An exciton in a spherical nanocrystal with an ionized donor

An electron (1) and a hole (2) have the mass ratio m₂/m₁ = 3. In excitonic units, without image forces, H = −0.375∇₁² − 0.125∇₂² − 2/r₁ + 2/r₂ − 1/r₁₂, in the continuum ball r < 1, with ψ = 0 at its wall. Enclose E, the lowest L = 0 level.

Bounds are rounded outwards (lower ones, floors and orbital energies down, and upper ones and Ritz values up). Gaps and differences come from the printed numbers.

With T₁ and T₂ the kinetic terms, 0.3T₁ + 0.03T₂ − 1/r₁₂ is hydrogen-like with 1/μ = 0.2325, so it's at least −μ/2 ≥ −2.16. The rest, with 0.7T₁ and 0.97T₂, has independent particles. Their orbitals, bounded by local energies and named as in hydrogen, put floors under the first levels. The last column is an estimate from above, from the largest basis below.
level | orbitals | their energies | floor | Ritz value
1 | 1s 1s | −3.64, 5.14 | −0.66 | 1.47
2 | 1s 2s | −3.64, 10.18 | 4.38 | 6.32
3 | 2p 2p | 1.41, 5.90 | 5.15 | 7.76
4 | 2s 1s | 3.85, 5.14 | 6.83 | 12.00
5 | 3d 3d | 5.38, 7.19 | 10.41 | 13.36
Given a floor ρ under level 2, Temple's inequality is E ≥ ⟨H⟩ − variance/(ρ − ⟨H⟩) for ⟨H⟩ < ρ. Lehmann's method optimizes it, and can use any later floor that exceeds the previous level's Ritz value, as at level 2.

Let x₁, x₂ and x₁₂ be the distances in units of the radius. Trial functions are (1 − x₁)(1 − x₂) times a polynomial Q in them.
Q = 1 has, in the unit ball, ⟨−½∇₁²⟩ = 5, ⟨−½∇₂²⟩ = 5, ⟨1/x₁⟩ = 5/2, ⟨1/x₂⟩ = 5/2 and ⟨1/x₁₂⟩ = 25/14. In H these count 0.75, 0.25, −2, 2 and −1 times. So ⟨H⟩ ≈ 3.750 + 1.250 − 5.000 + 5.000 − 1.786, and E ≤ 3.22. With variance 29.87, Temple subtracts 29.87/1.166: E ≥ −22.5, which is weaker than level 1's floor.
Q = 2 − 2x₁ + 3x₂ − x₁₂ has ⟨−½∇₁²⟩ = 21065/3446, ⟨−½∇₂²⟩ = 10175/1723, ⟨1/x₁⟩ = 5443/1723, ⟨1/x₂⟩ = 3418/1723 and ⟨1/x₁₂⟩ = 20057/10338. So ⟨H⟩ ≈ 4.5847 + 1.4763 − 6.3180 + 3.9675 − 1.9401, and E ≤ 1.78. With variance 10.76, Temple subtracts 10.76/2.610: E ≥ −2.36, which is weaker than level 1's floor.
Q = 2 − 5x₁ + 13x₂ − 2x₁₂ + 4x₁² − 6x₁x₂ − 3x₂² − 2x₂x₁₂ + x₁₂² has ⟨−½∇₁²⟩ ≈ 6.45255, ⟨−½∇₂²⟩ ≈ 6.08208, ⟨1/x₁⟩ ≈ 3.36389, ⟨1/x₂⟩ = 413291/218225 and ⟨1/x₁₂⟩ = 119263/62350. So ⟨H⟩ ≈ 4.839 + 1.521 − 6.728 + 3.788 − 1.913, and E ≤ 1.51. With variance 2.179, Temple subtracts 2.179/2.873: E ≥ 0.74.

All Q up to a given degree, with gaps relative to ⟨1/r₁₂⟩ ≈ 1.88:
degree | functions | level whose floor is used | Lehmann lower | Ritz upper | relative gap | seconds, given the integrals
0 | 1 | 2 | −23 | 3.3 | 14 | 0.007
1 | 4 | 2 | −1.2 | 1.74 | 1.6 | 0.007
2 | 10 | 2 | 0.98 | 1.503 | 0.28 | 0.008
3 | 20 | 2 | 1.407 | 1.4659 | 0.031 | 0.007
4 | 35 | 2 | 1.4567 | 1.46286 | 0.0033 | 0.008
5 | 56 | 2 | 1.46210 | 1.462616 | 2.7e-4 | 0.009
7 | 120 | 2 | 1.462586 | 1.4626023 | 8.7e-6 | 0.02
9 | 220 | 2 | 1.4625995 | 1.4626021 | 1.4e-6 | 0.03
The first of these printed bounds to beat the floor −0.66 is at degree 2.

At degree 5, keeping only some powers of x₁₂, with the best Ritz value standing for E:
powers | functions | Lehmann | Ritz | E − Lehmann | Ritz − E
0 only | 21 | 1.19 | 1.543 | 0.27 | 0.080
0, 2, 4 | 34 | 1.23 | 1.476 | 0.23 | 0.013
0, 1 | 36 | 1.383 | 1.4692 | 0.080 | 0.0066

The best function's kinetic energies are 4.928 and 1.562, and the central charge contributes −6.835 and 3.693 (uncertified). As the radius varies:
radius | lower | upper
0.6 | 8.9492 | 8.9493
0.8 | 3.7558 | 3.7559
1 | 1.4625 | 1.4627
1.2 | 0.2703 | 0.2704